A waveguide of width 4 with three bulges

x | 0 | 6 | 12 | 16 | 20 | 22 | 28 | 30 | 33 | 34
ceiling | 4 | 3 | 5 | 3 | 6 | 3 | 4 | 3 | 6 | 4
floor | 0 | 0 | 0 | 0 | 0 | 0 | 0 | 0 | 0 | 0

Two hard walls run straight between these heights, and level beyond them. Bound the eigenvalues λₙ of −∇² below the continuum.

Bounds are rounded outwards (lower ones down, upper ones up), and all levels with the potential V are rounded down. Gaps and percentages come from the printed numbers, and those over 300% keep two significant digits.

The continuum's edge is π²/16 = 0.6168503. A cross-section of width w costs at least V = π²/w², so the lowest level of −f″ + Vf is a lower bound. Trial states f(x) times the local transverse ground state instead see W = V + (π²(a² + ab + b²)/3 + (a − b)²/4)/w², where a and b are the floor's and ceiling's slopes. So every level of −f″ + Wf is an upper bound (Born–Huang).

x | w | a, b | Ww²
0 to 6 | 4 to 3 | 0, −1/6 | 109π²/108 + 1/144 = 9.968
6 to 12 | 3 to 5 | 0, 1/3 | 28π²/27 + 1/36 = 10.26
12 to 16 | 5 to 3 | 0, −1/2 | 13π²/12 + 1/16 = 10.75
16 to 20 | 3 to 6 | 0, 3/4 | 19π²/16 + 9/64 = 11.86
20 to 22 | 6 to 3 | 0, −3/2 | 7π²/4 + 9/16 = 17.83
22 to 28 | 3 to 4 | 0, 1/6 | 109π²/108 + 1/144 = 9.968
28 to 30 | 4 to 3 | 0, −1/2 | 13π²/12 + 1/16 = 10.75
30 to 33 | 3 to 6 | 0, 1 | 4π²/3 + 1/4 = 13.41
33 to 34 | 6 to 4 | 0, −2 | 7π²/3 + 1 = 24.03

At the energy edge − κ², the solution that decays on the left starts with f′/f = κ. By Sturm, a level lies lower exactly if f has a node or ends with f′/f < −κ. In unit steps, integrate with each step's least V at κ = 0.36, and with its largest W at κ = 0. The integration carries unrounded values.

to x | w there | least V | f′/f | largest W | f′/f
1 | 23/6 | 0.617 | 0.360 | 0.678 | 0.060
2 | 11/3 | 0.672 | 0.399 | 0.741 | 0.170
3 | 7/2 | 0.734 | 0.458 | 0.814 | 0.306
4 | 10/3 | 0.806 | 0.528 | 0.897 | 0.440
5 | 19/6 | 0.888 | 0.602 | 0.994 | 0.557
6 | 3 | 0.984 | 0.678 | 1.108 | 0.662
7 | 10/3 | 0.888 | 0.646 | 1.140 | 0.709
8 | 11/3 | 0.734 | 0.547 | 0.924 | 0.601
9 | 4 | 0.617 | 0.440 | 0.763 | 0.471
10 | 13/3 | 0.526 | 0.333 | 0.641 | 0.338
11 | 14/3 | 0.453 | 0.224 | 0.547 | 0.197
12 | 5 | 0.395 | 0.104 | 0.471 | 0.037
13 | 9/2 | 0.395 | 0.008 | 0.531 | −0.050
14 | 4 | 0.487 | 0.008 | 0.672 | 0.005
15 | 7/2 | 0.617 | 0.131 | 0.878 | 0.244
16 | 3 | 0.806 | 0.375 | 1.195 | 0.607
17 | 15/4 | 0.702 | 0.426 | 1.318 | 0.789
18 | 9/2 | 0.487 | 0.299 | 0.843 | 0.576
19 | 21/4 | 0.358 | 0.125 | 0.586 | 0.344
20 | 6 | 0.274 | −0.092 | 0.430 | 0.106
21 | 9/2 | 0.274 | −0.358 | 0.881 | 0.318
22 | 3 | 0.487 | −0.556 | 1.982 | 1.046
23 | 19/6 | 0.984 | −0.246 | 1.108 | 0.772
24 | 10/3 | 0.888 | 0.139 | 0.994 | 0.657
25 | 7/2 | 0.806 | 0.380 | 0.897 | 0.570
26 | 11/3 | 0.734 | 0.450 | 0.814 | 0.492
27 | 23/6 | 0.672 | 0.438 | 0.741 | 0.415
28 | 4 | 0.617 | 0.396 | 0.678 | 0.338
29 | 7/2 | 0.617 | 0.377 | 0.878 | 0.441
30 | 3 | 0.806 | 0.496 | 1.195 | 0.677
31 | 4 | 0.617 | 0.420 | 1.490 | 0.889
32 | 5 | 0.395 | 0.227 | 0.838 | 0.599
33 | 6 | 0.274 | −0.002 | 0.536 | 0.320
34 | 4 | 0.274 | −0.233 | 1.502 | 0.809

The first ends above −0.36 with no node, so no level is below 0.4872. The second fails to show binding. These and finer steps give these levels, where with V only the first is a bound:

step | levels with V | with W
1 | 0.4937, 0.5104, 0.5602 | unbound
1/4 | 0.5483, 0.5592, 0.5931 | unbound
1/32 | 0.5664, 0.5747, 0.6047 | unbound

Cutting off a lead 1.5 widths down with a Robin wall of coefficient κ leaves a tail that costs at least its threshold minus κ². So λₙ is at least the smaller of that and the cut region's n-th level, which finite elements bound by Lehmann–Goerisch. The same functions, with tails that decay at the rate κ, give upper bounds. Binding is the edge minus the upper bound.

n | κ | lower | upper | binding/edge | gap/binding
1 | 0.04289 | 0.6150069 | 0.6150081 | 0.30% | 0.065%
2 | 0.005817 | 0.6168078 | 0.6168161 | 0.0055% | 24%

Neumann cuts at x = 0 and 34 leave level 3 at or above 0.6687, so exactly two levels lie below the edge. Of the binding energy of λ₁, in steps of 1/32, V gives 2700%, and W gives nothing. The stepped V also has one spurious level.